Lowest level of a polyomino of 15 squares with free and repulsive walls

· · · A ·
B C D E ·
F G H I J
K L M N O

In the union of these 15 unit squares, a particle has the energy ∫|∇ψ|² + ∮αψ², so that ∂ψ/∂n + αψ = 0 on the boundary. Here α = 5 along the left of BFK, the top of BCD and the top of J; and α = 0 (free, or Neumann) on every other wall. Bound the lowest eigenvalue λ, in the continuum. Which shared edges matter most to the lower bound?

Bounds are rounded outwards (lower ones down, upper ones up). Gaps and losses come from the printed bounds.

A constant ψ gives λ ≤ (5×7)/15 = 7/3. Along a straight run of squares, the energy per unit probability is at least the lowest level of an interval with the same length and end coefficients.

direction | runs | length | α at the ends | level ≥
along x | A | 1 | 0, 0 | 0
along x | BCDE | 4 | 0, 5 | 0.139
along x | FGHIJ, KLMNO | 5 | 0, 5 | 0.091
along y | AEIN | 4 | 0, 0 | 0
along y | BFK, CGL, DHM | 3 | 0, 5 | 0.241
along y | JO | 2 | 0, 5 | 0.510

No square's two runs are cheaper than A's, so slicing gives only λ ≥ 0.

From above, try a piecewise bilinear ψ with these corner values:

 ·  ·  · 10  9  ·
 0  1  1  5 10  ·
 1  5  9 11  7  2
 1  8 14 16 16 16
 2  9 15 19 20 20

Summed over A to O, ∫|∇ψ|² = (84 + 84 + 256 + 352 + 96 + 204 + 250 + 174 + 334 + 856 + 300 + 222 + 82 + 76 + 96)/6 = 1733/3 and ∫ψ² = (2634 + 150 + 700 + 1696 + 2478 + 606 + 3040 + 5712 + 5788 + 4204 + 1050 + 4872 + 9256 + 11380 + 11712)/36 = 32639/18. The integral of ψ² is 113/3 where α = 5. So λ ≤ 13788/32639 ≤ 0.4225.

Hersch's method gives each shared edge its own number p, and adds p∫ψ² over that edge to the energy on one side and −p∫ψ² on the other, which changes nothing in total. Each square then separates into intervals with these Robin coefficients at their ends (α at walls), and λ is at least the lowest square's level. The table gives each interval's two coefficients and its ground state, with rounded constants and coordinates measured within the square, and adds up the exact levels, each rounded down.

square | x ends: ground state | y ends: ground state | level ≥
A | (0, 0): 1 | (0.36, 0): cos(0.566(1−y)) | 0.320
B | (5, −0.83): sin(0.0915x + 0.018) | (−0.7, 5): sin(0.570(1−y) + 0.11) | 0.008 + 0.324 = 0.332
C | (0.83, −0.5): sinh(0.277x + 0.35) | (−0.67, 5): sin(0.628(1−y) + 0.12) | −0.077 + 0.394 = 0.317
D | (0.5, −0.86): cosh(0.944x + 0.59) | (−0.28, 5): sin(1.11(1−y) + 0.22) | −0.892 + 1.221 = 0.329
E | (0.86, 0): cos(0.813(1−x)) | (0.08, −0.36): cosh(0.583y + 0.14) | 0.661 − 0.340 = 0.321
F | (5, −0.81): sin(0.241x + 0.048) | (−0.23, 0.7): cos(0.516y + 0.42) | 0.058 + 0.266 = 0.324
G | (0.81, −0.45): sinh(0.0634x + 0.078) | (−0.17, 0.67): cos(0.574y + 0.29) | −0.005 + 0.329 = 0.324
H | (0.45, −0.16): cos(0.446x − 0.79) | (−0.12, 0.28): cos(0.346y + 0.33) | 0.198 + 0.119 = 0.317
I | (0.16, 0.56): cos(0.804x − 0.20) | (−0.23, −0.08): cosh(0.570(1−y) − 0.14) | 0.647 − 0.325 = 0.322
J | (−0.56, 0): cosh(0.826(1−x)) | (−0.39, 5): sin(1.00(1−y) + 0.20) | −0.682 + 1.003 = 0.321
K | (5, −0.79): sin(0.328x + 0.066) | (0, 0.23): cos(0.462y) | 0.107 + 0.213 = 0.320
L | (0.79, −0.34): sin(0.397x + 0.47) | (0, 0.17): cos(0.401y) | 0.157 + 0.160 = 0.317
M | (0.34, −0.09): cos(0.450x − 0.65) | (0, 0.12): cos(0.340y) | 0.202 + 0.115 = 0.317
N | (0.09, 0.02): cos(0.328x − 0.27) | (0, 0.23): cos(0.462y) | 0.107 + 0.213 = 0.320
O | (−0.02, 0): cosh(0.142(1−x)) | (0, 0.39): cos(0.587y) | −0.021 + 0.344 = 0.323

Hence λ ≥ 0.317, set by C, H, L and M. Subdividing tightens this. Each row below uses the optimal p on its grid for the lower bound, and Rayleigh–Ritz with piecewise biquadratic functions for the upper one. Graded parts grow as 1:3:5:… from both ends.

parts per side | numbers p | functions | lower | upper | gap/upper | time
1 | 21 | 79 | 0.321 | 0.384 | 16% | 6 ms
2 equal | 102 | 277 | 0.347 | 0.377 | 8.0% | 10 ms
4 graded | 444 | 1033 | 0.3635 | 0.3716 | 2.2% | 30 ms
8 graded | 1848 | 3985 | 0.3685 | 0.3707 | 0.59% | 0.1 s
16 graded | 7536 | 15649 | 0.37001 | 0.37055 | 0.15% | 0.7 s

The undivided squares give 0.3214 with optimal p. Here one edge at a time is held at p = 0, a plain Neumann cut, and the others are re-optimized.

edge | size of its best p | λ ≥ | loss
A–E | 0.36 | 0 | 0.3214
D–E | 0.86 | 0.2358 | 0.0856
J–O | 0.39 | 0.2825 | 0.0389
K–L | 0.79 | 0.2888 | 0.0326
I–J | 0.56 | 0.2905 | 0.0309
L–M | 0.34 | 0.3007 | 0.0207
G–H | 0.45 | 0.3063 | 0.0151
F–G | 0.81 | 0.3072 | 0.0142
C–G | 0.67 | 0.3094 | 0.0120
I–N | 0.23 | 0.3126 | 0.0088
D–H | 0.29 | 0.3140 | 0.0074
C–D | 0.50 | 0.3168 | 0.0046
H–I | 0.16 | 0.3177 | 0.0037
B–C | 0.84 | 0.3180 | 0.0034

No other edge costs more than the last row.